Bounds on the spin states of two spin-1/2 ions joined by two ligands at 90°

The cluster has six orbitals and 10 electrons, with model parameters in eV:
- ions A and B: orbital d₁ at ε = −6; U = 8
- ligands L and M: orbitals x and y at ε = −8; U = 4, J = 0.8
Each atom has Σ εᵢnᵢ + U Σ nᵢ↑nᵢ↓, plus Kanamori's (U − 5J/2)nᵢnⱼ − 2J Sᵢ·Sⱼ + J(c†ᵢ↑c†ᵢ↓cⱼ↓cⱼ↑ + h.c.) for each pair of its orbitals. The hopping −t Σσ (c†ᵢσ cⱼσ + h.c.) has t = 0.42 for A(d₁)–L(x), A(d₁)–L(y), B(d₁)–L(y), A(d₁)–M(x), A(d₁)–M(y) and B(d₁)–M(y); t = −0.42 for B(d₁)–L(x) and B(d₁)–M(x).

E(S) is this finite model's lowest energy with total spin S, measured from −44 eV, the rounded minimum without hopping. Which spin is lowest, and how much of the Hilbert space does a proof need?

Bounds are rounded outwards (lower ones down, upper ones up, after a tiny safety margin that can shift even round values). Unless stated otherwise, differences and percentages come from the printed numbers, and those marked ≤ are rounded up.

Write n(s) for an atom with n electrons and spin s. The atomic multiplets used below are
- A and B: 0(0) at 0; 1(1/2) at −6; 2(0) at −4
- L and M: 2(1) at −14.4; 2(0) at −12.8 and −11.2; 3(1/2) at −16; 4(0) at −16

Sort the states of spin S into classes by the multiplet on each atom, merging classes that differ by a symmetry of the bond pattern. If a state's parts have lengths xₖ, then ⟨H⟩ ≥ Σ fₖxₖ² − 2Σ τₖₗxₖxₗ, where fₖ is class k's atomic energy and τₖₗ, for l < k, is the norm of the hopping between two classes. So this comparison matrix's lowest eigenvalue bounds E(S) from below. The matrix has six classes for S = 0 and four classes for S = 1.

class | A L M B | f | τ to earlier rows, S = 0 | τ to earlier rows, S = 1 | x² at the bound, S = 1 | true weight
1 | 1(1/2) 4(0) 4(0) 1(1/2) | 0 | – | – | 0.786 | 0.786
2 | 2(0) 4(0) 3(1/2) 1(1/2) | 2 | 1.19 to 1 | 1.19 to 1 | 0.203 | 0.203
3 | 2(0) 3(1/2) 3(1/2) 2(0) | 4 | 0.840 to 2 | 0.840 to 2 | 0.007 | 0.007
4 | 2(0) 4(0) 2(1) 2(0) | 5.6 | no such state | 0.840 to 2 | 0.004 | 0.004
5 | 2(0) 4(0) 2(0) 2(0) | 7.2 | 0.840 to 2 | no such state | – | –
6 | 2(0) 4(0) 4(0) 0(0) | 8 | 1.19 to 2 | no such state | – | –
7 | 2(0) 4(0) 2(0) 2(0) | 8.8 | 0.840 to 2 | no such state | – | –

With their entries unrounded, the matrices' lowest eigenvalues are at least −0.65012 and −0.60389. Next, keep all states below a cut in f. Alone they give an upper bound. Keeping their coupling to the rest, whose own block is replaced by floors from its comparison matrix, gives a lower bound. For S = 1 the cuts keep 1, 9 and 15 of 15 states. The last row is a verified diagonalization, and the others took 0.06 s in all.

method | E(0) | E(1)
classes by charge alone | ≥ −0.6335 | ≥ −0.6039
classes by multiplet | ≥ −0.6502 | ≥ −0.6039
cut at 1 eV | [−0.651, 0.001] | [−0.604, 0.001]
cut at 3 eV | [−0.5992, −0.5528] | [−0.6039, −0.5528]
cut at 6 eV | [−0.5992, −0.5813] | [−0.6039, −0.6038]
all states | [−0.59917, −0.59916] | [−0.60389, −0.60388]

For S = 1 the multiplet bound is tight to 10⁻⁶ eV before rounding. Finer classes needn't help: for S = 0, splitting the charge classes by multiplet lowers the bound. The ground state is a triplet, and the singlet is 4.71 to 4.73 meV higher. Given its upper bound, the rows down to the cut at 3 eV already exclude the other spin shown. Comparing the bounds by multiplet with each other would wrongly favour S = 0.

With every hopping scaled, the bound by multiplet and a numerical eigenvector give these brackets.

factor | E(0) | E(1) | width/|E(1)|
0.25 | [−0.04387, −0.04352] | [−0.04356, −0.04355] | ≤0.03%
0.5 | [−0.1727, −0.1678] | [−0.16837, −0.16836] | ≤0.01%
1.5 | [−1.344, −1.182] | [−1.19540, −1.19539] | ≤0.01%
2 | [−2.171, −1.848] | [−1.87265, −1.87264] | ≤0.01%